Smearing bounds for a quantum plasma of four species

Point charges Z fill space on a rigid background of charge density −3/(4πr_s³), with Coulomb forces, in Hartree units. We bound the ground-state energy per particle, ε, at r_s = 0.04, 0.2, 1.5 and 8.

Species | Fixed share | Z | Mass | Statistics
A | 0.2 | 1 | 1 | Bose
B | 0.1 | 2 | 2 | Bose
C | 0.4 | 3 | 4 | Bose
D | 0.3 | 5 | 8 | Bose

Bounds are rounded outwards (lower ones down, upper ones up), and each species' trial energy is rounded up. Gaps come from the printed numbers.

Following Lieb and Narnhofer, smear each charge over a radius R, with a share Q(y) of it within yR. By Newton's theorem that lowers the repulsion, and with the self-energies Z²α/R added the electrostatic energy is positive. Here α = (1 + ∫₀¹Q²/y² dy)/2. The background costs ZβR²/(2r_s³) more, with β = ∫₀¹y² dQ. The best R = r_s∛(Zα/β) bounds the potential energy by −cZ^(5/3)/r_s, where c = (3/2)∛(α²β).

(a) The density ∝ y²(1 + y³) has Q = (8/13)y⁵ + (5/13)y⁸, so Q²/y² = (64/169)y⁸ + (80/169)y¹¹ + (25/169)y¹⁴. Then 2α = 1 + 64/1521 + 20/507 + 5/507 = 1660/1521, and β = 40/91 + 4/13 = 68/91. So ∛(α/β) = 0.9005 and c ≤ 0.9090.

(b) The density ∝ y(1 + 4y²)(1 − y³) has Q = (63/83)y⁴ + (168/83)y⁶ − (36/83)y⁷ − (112/83)y⁹, so Q²/y² = (3969/6889)y⁶ + (21168/6889)y⁸ − (4536/6889)y⁹ + (28224/6889)y¹⁰ − (26208/6889)y¹¹ + (1296/6889)y¹² − (37632/6889)y¹³ + (8064/6889)y¹⁴ + (12544/6889)y¹⁶. Then 2α = 1 + 567/6889 + 2352/6889 − 2268/34445 + 28224/75779 − 2184/6889 + 1296/89557 − 2688/6889 + 2688/34445 + 12544/117113 = 20477268/16747159, and β = 42/83 + 126/83 − 28/83 − 1008/913 = 532/913. So ∛(α/β) = 1.016 and c ≤ 0.9025.

(c) The density ∝ y(1 + 2y²)(1 − y⁵) has Q = (99/115)y⁴ + (132/115)y⁶ − (44/115)y⁹ − (72/115)y¹¹, so Q²/y² = (9801/13225)y⁶ + (26136/13225)y⁸ + (17424/13225)y¹⁰ − (8712/13225)y¹¹ − (25872/13225)y¹³ − (19008/13225)y¹⁵ + (1936/13225)y¹⁶ + (6336/13225)y¹⁸ + (5184/13225)y²⁰. Then 2α = 1 + 9801/92575 + 2904/13225 + 1584/13225 − 726/13225 − 1848/13225 − 1188/13225 + 1936/224825 + 6336/251275 + 1728/92575 = 207306/170867, and β = 66/115 + 99/115 − 36/115 − 792/1495 = 177/299. So ∛(α/β) = 1.008 and c ≤ 0.9026.

The uniform ball has α = β = 3/5 and c = 9/10, the best of these. Here ⟨Z^(5/3)⟩ = 0.2 + 0.1 × 3.1748 + 0.4 × 6.2403 + 0.3 × 14.620 = 7.3996, which one radius for all would raise to ∛(⟨Z²⟩²⟨Z⟩) = ∛(11.7² × 3.1) = 7.5147. The kinetic energy is dropped. From above, bosons take a Bogoliubov state or a bcc crystal of Gaussians. The species are either mixed but independent, or apart in neutral domains, and the table has each one's energy per particle.

r_s | 0.04 | 0.2 | 1.5 | 8
ε ≥, uniform balls of one radius | −169.1 | −33.82 | −4.509 | −0.8455
ε ≥, (a) | −168.2 | −33.64 | −4.485 | −0.8408
ε ≥, (b) | −167.0 | −33.40 | −4.453 | −0.8348
ε ≥, (c) | −167.0 | −33.40 | −4.453 | −0.8349
ε ≥, uniform balls with R ∝ ∛Z | −166.5 | −33.30 | −4.440 | −0.8325
A mixed | −2.0 (Bogoliubov) | −0.53 (Bogoliubov) | −0.087 (Bogoliubov) | −0.0280 (crystal)
B mixed | −9.3 (Bogoliubov) | −2.12 (Bogoliubov) | −0.552 (crystal) | −0.1257 (crystal)
C mixed | −36.7 (Bogoliubov) | −11.35 (crystal) | −2.274 (crystal) | −0.4735 (crystal)
D mixed | −154.1 (crystal) | −42.19 (crystal) | −6.405 (crystal) | −1.2474 (crystal)
ε ≤, mixed | −62.2 | −17.51 | −2.903 | −0.5817
A apart | −4.2 (Bogoliubov) | −1.16 (Bogoliubov) | −0.204 (Bogoliubov) | −0.0469 (crystal)
B apart | −20.6 (Bogoliubov) | −4.99 (Bogoliubov) | −1.082 (crystal) | −0.2891 (crystal)
C apart | −49.2 (Bogoliubov) | −13.57 (crystal) | −3.018 (crystal) | −0.6413 (crystal)
D apart | −179.3 (crystal) | −52.22 (crystal) | −8.086 (crystal) | −1.5842 (crystal)
ε ≤, apart | −76.3 | −21.82 | −3.782 | −0.7700
best gap/(0.9⟨Z^(5/3)⟩/r_s) | 54% | 34% | 15% | 7.5%